Testing a bound from the variance for a sextic potential on the line

(a) A particle on the line has H = −d²/dx² + V with V = x⁶/2 + x⁴/4 − 2x² (ħ²/2m = 1). E₀ is its lowest energy. The ground state has no node, so work among even states. By symmetry all formulas are written for x > 0. The state ψ = φ = e^(−x²) has mean energy η and variance σ². Let C = η − σ²/8, which is Temple's formula with the gap above φ in the harmonic problem whose lowest state is φ. Prove or refute the claim E₀ ≥ C.
(b) As in (a), with V = x⁶/2 + x⁴/2 − 2x².
(c) A particle on the line has H = −d²/dx² + V with V = x⁶/2 + x⁴ − 2x² (ħ²/2m = 1). Let C = η − σ. The rest is as in (a).

Bounds are rounded outwards (lower ones down, upper ones up), energy variances are rounded up, and in the proof C is rounded towards E₀. Percentages come from the rounded numbers as printed.

(a) For ψ = φ = e^(−x²), (H − 2)ψ = (x⁶/2 + x⁴/4 − 6x²)φ. Averaging over the normalized φ², ⟨xⁿ⁺²⟩/⟨xⁿ⟩ = (n + 1)/4, so ⟨x²⟩ = 1/4, ⟨x⁴⟩ = 3/16, ⟨x⁶⟩ = 15/64, ⟨x⁸⟩ = 105/256, ⟨x¹⁰⟩ = 945/1024 and ⟨x¹²⟩ = 10395/4096. Then
  (ψ, (H − 2)ψ) = ⟨x⁶/2 + x⁴/4 − 6x²⟩ = 15/128 + 3/64 − 3/2 = −171/128
  ‖(H − 2)ψ‖² = ⟨x¹²/4 + x¹⁰/4 − 95x⁸/16 − 3x⁶ + 36x⁴⟩ = 10395/16384 + 945/4096 − 9975/4096 − 45/64 + 27/4 = 73347/16384
so η = 2 − 171/128 = 85/128 and σ² = 73347/16384 − (171/128)² < 2.7. Exactly, σ² = 22053/8192, so C = 85/128 − (22053/8192)/8 = 21467/65536 > 0.327. Temple's inequality would need a proof that the rest of the spectrum in this sector lies above 85/128 + 8 = 1109/128.

Take ψ = (1 + x²)φ with φ = e^(−x²), so that ψ′/φ = −2x³. Averaging over the normalized φ², ⟨xⁿ⁺²⟩/⟨xⁿ⟩ = (n + 1)/4, so ⟨x²⟩ = 1/4, ⟨x⁴⟩ = 3/16, ⟨x⁶⟩ = 15/64, ⟨x⁸⟩ = 105/256 and ⟨x¹⁰⟩ = 945/1024. Then
  norm = ⟨x⁴ + 2x² + 1⟩ = 3/16 + 1/2 + 1 = 27/16
  kinetic = ⟨4x⁶⟩ = 15/16
  potential = ⟨x¹⁰/2 + 5x⁸/4 − x⁶ − 15x⁴/4 − 2x²⟩ = 945/2048 + 525/1024 − 15/64 − 45/64 − 1/2 = −949/2048
and E₀ ≤ (15/16 − 949/2048)/(27/16) = 971/3456 < 0.281. That is less than C, so the claim is false.

A valid lower bound. For real W(x), integrating ‖ψ′ + Wψ‖² by parts gives H = A†A + U, with A = d/dx + W and U = V + W′ − W² (W(0) = 0 leaves no boundary term). As A†A ≥ 0, E₀ ≥ inf U, and a number lies under U if the difference can be written with no negative term. With W = ax³, U = (1/2 − a²)x⁶ + x⁴/4 + (3a − 2)x², and inf U is largest near a = 0.667. For W = 2x³/3,
  W′ = 2x² and W² = 4x⁶/9
  U = x⁶/18 + x⁴/4
  U = x⁶/18 + x⁴/4 ≥ 0
so E₀ ≥ 0.

So 0.000 ≤ E₀ ≤ 0.281, a gap of 19% of the zero-point energy (1.47). Numerically (uncertified) E₀ ≈ 0.2219. On the same scale the lower bound misses it by 15%, and the upper by 4.0%. C ≈ 0.3276 lies above the numerical E₀ by 7.2% of that scale. The next level in this sector is near 5.96, against η ≈ 0.664.

(b) For ψ = φ = e^(−x²), (H − 2)ψ = (x⁶/2 + x⁴/2 − 6x²)φ. Averaging over the normalized φ², ⟨xⁿ⁺²⟩/⟨xⁿ⟩ = (n + 1)/4, so ⟨x²⟩ = 1/4, ⟨x⁴⟩ = 3/16, ⟨x⁶⟩ = 15/64, ⟨x⁸⟩ = 105/256, ⟨x¹⁰⟩ = 945/1024 and ⟨x¹²⟩ = 10395/4096. Then
  (ψ, (H − 2)ψ) = ⟨x⁶/2 + x⁴/2 − 6x²⟩ = 15/128 + 3/32 − 3/2 = −165/128
  ‖(H − 2)ψ‖² = ⟨x¹²/4 + x¹⁰/2 − 23x⁸/4 − 6x⁶ + 36x⁴⟩ = 10395/16384 + 945/2048 − 2415/1024 − 45/32 + 27/4 = 66867/16384
so η = 2 − 165/128 = 91/128 and σ² = 66867/16384 − (165/128)² < 2.42. Exactly, σ² = 19821/8192, so C = 91/128 − (19821/8192)/8 = 26771/65536 > 0.408. Temple's inequality would need a proof that the rest of the spectrum in this sector lies above 91/128 + 8 = 1115/128.

Take ψ = (1 + 5x²/4)φ with φ = e^(−5x²/4), so that ψ′/φ = −25x³/8. Averaging over the normalized φ², ⟨xⁿ⁺²⟩/⟨xⁿ⟩ = (n + 1)/5, so ⟨x²⟩ = 1/5, ⟨x⁴⟩ = 3/25, ⟨x⁶⟩ = 3/25, ⟨x⁸⟩ = 21/125 and ⟨x¹⁰⟩ = 189/625. Then
  norm = ⟨25x⁴/16 + 5x²/2 + 1⟩ = 3/16 + 1/2 + 1 = 27/16
  kinetic = ⟨625x⁶/64⟩ = 75/64
  potential = ⟨25x¹⁰/32 + 65x⁸/32 − 11x⁶/8 − 9x⁴/2 − 2x²⟩ = 189/800 + 273/800 − 33/200 − 27/50 − 2/5 = −211/400
and E₀ ≤ (75/64 − 211/400)/(27/16) = 1031/2700 < 0.382. That is less than C, so the claim is false.

A valid lower bound. With W = ax³, U = (1/2 − a²)x⁶ + x⁴/2 + (3a − 2)x², and inf U is largest near a = 0.667. For W = 2x³/3,
  W′ = 2x² and W² = 4x⁶/9
  U = x⁶/18 + x⁴/2
  U = x⁶/18 + x⁴/2 ≥ 0
so E₀ ≥ 0.

So 0.000 ≤ E₀ ≤ 0.382, a gap of 28% of the zero-point energy (1.38). Numerically (uncertified) E₀ ≈ 0.3519. On the same scale the lower bound misses it by 26%, and the upper by 2.2%. C ≈ 0.4085 lies above the numerical E₀ by 4.1% of that scale. The next level in this sector is near 6.45, against η ≈ 0.711.

(c) For ψ = φ = e^(−x²), (H − 2)ψ = (x⁶/2 + x⁴ − 6x²)φ. Averaging over the normalized φ², ⟨xⁿ⁺²⟩/⟨xⁿ⟩ = (n + 1)/4, so ⟨x²⟩ = 1/4, ⟨x⁴⟩ = 3/16, ⟨x⁶⟩ = 15/64, ⟨x⁸⟩ = 105/256, ⟨x¹⁰⟩ = 945/1024 and ⟨x¹²⟩ = 10395/4096. Then
  (ψ, (H − 2)ψ) = ⟨x⁶/2 + x⁴ − 6x²⟩ = 15/128 + 3/16 − 3/2 = −153/128
  ‖(H − 2)ψ‖² = ⟨x¹²/4 + x¹⁰ − 5x⁸ − 12x⁶ + 36x⁴⟩ = 10395/16384 + 945/1024 − 525/256 − 45/16 + 27/4 = 56427/16384
so η = 2 − 153/128 = 103/128 and σ² = 56427/16384 − (153/128)² < 2.02. Exactly, σ² = 16509/8192, so C = 103/128 − √(16509/8192) < −0.614. Some point of the spectrum lies within σ of η, but it need not be the lowest.

With W = ax², U = x⁶/2 + (1 − a²)x⁴ − 2x² + 2ax, and inf U is largest near a = 1.39. For W = x²,
  W′ = 2x and W² = x⁴
  U = x⁶/2 − 2x² + 2x
  U = x(x − 1)²(x³/2 + x² + 3x/2 + 2) + x²/2 ≥ 0
so E₀ ≥ 0. That exceeds C, so the claim is true here.

Upper bound. The mean energy of any trial state is at least E₀. The state ψ = e^(−ax²/2) has ⟨xⁿ⁺²⟩/⟨xⁿ⟩ = (n + 1)/(2a), and kinetic energy a/2. So ⟨H⟩ = a/2 + 15/(16a³) + 3/(4a²) − 1/a, which has a minimum near a = 1.53, and a = 3/2 gives E₀ ≤ 3/4 + 5/18 + 1/3 − 2/3 = 25/36 < 0.695.

A more flexible state does better. Take ψ = (1 + x²)φ with φ = e^(−5x²/4), so that ψ′/φ = −5x³/2 − x/2. Averaging over the normalized φ², ⟨xⁿ⁺²⟩/⟨xⁿ⟩ = (n + 1)/5, so ⟨x²⟩ = 1/5, ⟨x⁴⟩ = 3/25, ⟨x⁶⟩ = 3/25, ⟨x⁸⟩ = 21/125 and ⟨x¹⁰⟩ = 189/625. Then
  norm = ⟨x⁴ + 2x² + 1⟩ = 3/25 + 2/5 + 1 = 38/25
  kinetic = ⟨25x⁶/4 + 5x⁴/2 + x²/4⟩ = 3/4 + 3/10 + 1/20 = 11/10
  potential = ⟨x¹⁰/2 + 2x⁸ + x⁶/2 − 3x⁴ − 2x²⟩ = 189/1250 + 42/125 + 3/50 − 9/25 − 2/5 = −133/625
and E₀ ≤ (11/10 − 133/625)/(38/25) = 1109/1900 < 0.584.

So 0.000 ≤ E₀ ≤ 0.584, a gap of 45% of the zero-point energy (1.30). Numerically (uncertified) E₀ ≈ 0.5629. On the same scale the lower bound misses it by 43%, and the upper bounds 0.695 and 0.584 by 10% and 1.6%. C ≈ −0.6149 lies below the numerical E₀ by 91% of that scale. The next level in this sector is near 7.33, against η ≈ 0.805.